Three lower bounds compared for a hindered plane rotor

(a) A plane rotor has H = −d²/dθ² + V with V = (1/2) cos θ + (1/4) cos 2θ + (1/2) cos 3θ, on 2π-periodic functions and in units of its rotational constant. E₀ is its lowest energy among states odd in θ. Bound E₀ by a solvable potential, by a factorization and by Temple's inequality.
(b) As in (a), with V = (1/2) cos θ + 4 cos 2θ + (1/2) cos 3θ.

Bounds are rounded outwards (lower ones down, upper ones up). Gaps, percentages and ratios of misses come from the rounded numbers as printed.

(a) Writing ψ = f(θ) sin θ turns H into −∇² + V on f, where ∇²f = f″ + 2f′ cot θ, with weight sin²θ, and V gains the constant 1. With c = cos θ ∈ [−1, 1] and the constant 1 included, V = 2c³ + c²/2 − c + 3/4.

Without V, level n is n(n + 2). Since
  V − 1/4 = 2c³ + c²/2 − c + 1/2 = (c + 1)[2(c − 3/8)² + 7/32] ≥ 0
min–max gives E₀ ≥ 1/4.

For real W(θ), integrating ‖f′ + Wf‖² by parts gives H = A†A + U, with A = d/dθ + W and U = V + div W − W², where div W = W′ + 2W cot θ. As A†A ≥ 0, E₀ ≥ inf U, and a number lies under U if the difference can be written with no negative term. With W = ac² sin θ, U = a²c⁶ − a²c⁴ + (5a + 2)c³ + c²/2 − (2a + 1)c + 3/4, and inf U is largest near a = −0.500. For W = −(c²/2) sin θ,
  div W = c − 5c³/2 and W² = c⁴/4 − c⁶/4
  U = c⁶/4 − c⁴/4 − c³/2 + c²/2 + 3/4
  U − 3/4 = c⁶/4 − c⁴/4 − c³/2 + c²/2 = c²(1 − c)²[(1/4)(c + 1)² + 1/4] ≥ 0
so E₀ ≥ 3/4 = 0.75.

Let E₁ be the next level in this sector. Without V, level n is n(n + 2). Since
  V − 1/4 = 2c³ + c²/2 − c + 1/2 = (c + 1)[2(c − 3/8)² + 7/32] ≥ 0
min–max gives E₁ ≥ 3 + 1/4. If E₁ ≥ ρ, then (H − E₀)(H − ρ) ≥ 0, so a state of mean energy η < ρ and variance σ² gives Temple's bounds η − σ²/(ρ − η) ≤ E₀ ≤ η.

For f = 1, (H − 3/4)f = 2c³ + c²/2 − c. Averaging over the normalized measure, ⟨cⁿ⁺²⟩/⟨cⁿ⟩ = (n + 1)/(n + 4) and odd moments vanish, so ⟨c²⟩ = 1/4, ⟨c⁴⟩ = 1/8 and ⟨c⁶⟩ = 5/64. Then
  (f, (H − 3/4)f) = ⟨2c³ + c²/2 − c⟩ = 1/8
  ‖(H − 3/4)f‖² = ⟨4c⁶ + 2c⁵ − 15c⁴/4 − c³ + c²⟩ = 5/16 − 15/32 + 1/4 = 3/32
so η = 3/4 + 1/8 = 7/8 and σ² = 3/32 − (1/8)² = 5/64. Thus E₀ ≥ 7/8 − (5/64)/(13/4 − 7/8) = 16/19 > 0.842.

So 0.842 ≤ E₀ ≤ 0.875, a gap of 2.0% of the height above the bottom of the well (1.62). Numerically (uncertified) E₀ ≈ 0.8691. On the same scale the lower bounds 0.250, 0.750 and 0.842 miss it by 38%, 7.4% and 1.7%, and the upper by 0.36%. Here Temple's inequality comes 0.1191/0.0271 ≈ 4.4 times closer than the factorization.

(b) With c = cos θ ∈ [−1, 1] and the constant 1 included, V = 2c³ + 8c² − c − 3.

Without V, level n is n(n + 2). Since
  V + 25/8 = 2c³ + 8c² − c + 1/8 = 2(c − 1/4)² + c²(2c + 6) ≥ 0
min–max gives E₀ ≥ −25/8.

With W = (bc + a) sin θ, U = b²c⁴ + (2ab + 2)c³ + (a² − b² + 4b + 8)c² + (−2ab + 3a − 1)c − a² − b − 3, and inf U is largest near a = 0.120 and b = −1.54. For W = (1/8 − 3c/2) sin θ,
  div W = −6c² + 3c/8 + 3/2 and W² = −9c⁴/4 + 3c³/8 + 143c²/64 − 3c/8 + 1/64
  U = 9c⁴/4 + 13c³/8 − 15c²/64 − c/4 − 97/64
  U + 803/512 = 9c⁴/4 + 13c³/8 − 15c²/64 − c/4 + 27/512 = (c − 1/4)²[(9/4)(c + 11/18)² + 1/288] + 5c²/32 ≥ 0
so E₀ ≥ −803/512 > −1.569.

Without V, level n is n(n + 2). Since
  V + 25/8 = 2c³ + 8c² − c + 1/8 = 2(c − 1/4)² + c²(2c + 6) ≥ 0
min–max gives E₁ ≥ 3 − 25/8 = −1/8.

For f = 1 − 2c²/3, (H + 1)f = −4c⁵/3 − 16c⁴/3 + 8c³/3 + 4c² − c − 2/3. Averaging over the normalized measure, ⟨cⁿ⁺²⟩/⟨cⁿ⟩ = (n + 1)/(n + 4) and odd moments vanish, so ⟨c²⟩ = 1/4, ⟨c⁴⟩ = 1/8, ⟨c⁶⟩ = 5/64, ⟨c⁸⟩ = 7/128 and ⟨c¹⁰⟩ = 21/512. Then
  ‖f‖² = ⟨4c⁴/9 − 4c²/3 + 1⟩ = 1/18 − 1/3 + 1 = 13/18
  (f, (H + 1)f) = ⟨8c⁷/9 + 32c⁶/9 − 28c⁵/9 − 8c⁴ + 10c³/3 + 40c²/9 − c − 2/3⟩ = 5/18 − 1 + 10/9 − 2/3 = −5/18
  ‖(H + 1)f‖² = ⟨16c¹⁰/9 + 128c⁹/9 + 64c⁸/3 − 352c⁷/9 − 296c⁶/9 + 304c⁵/9 + 160c⁴/9 − 104c³/9 − 13c²/3 + 4c/3 + 4/9⟩ = 7/96 + 7/6 − 185/72 + 20/9 − 13/12 + 4/9 = 73/288
so η = −1 + (−5/18)/(13/18) = −18/13 and σ² = (73/288)/(13/18) − (5/13)² = 549/2704. Thus E₀ ≥ −18/13 − (549/2704)/(−1/8 + 18/13) = −405/262 > −1.546.

So −1.546 ≤ E₀ ≤ −1.384, a gap of 6.1% of the height above the bottom of the well (2.64). Numerically (uncertified) E₀ ≈ −1.3940. On the same scale the lower bounds −3.125, −1.569 and −1.546 miss it by 66%, 6.6% and 5.8%, and the upper by 0.38%. Here Temple's inequality comes 0.175/0.152 ≈ 1.2 times closer than the factorization.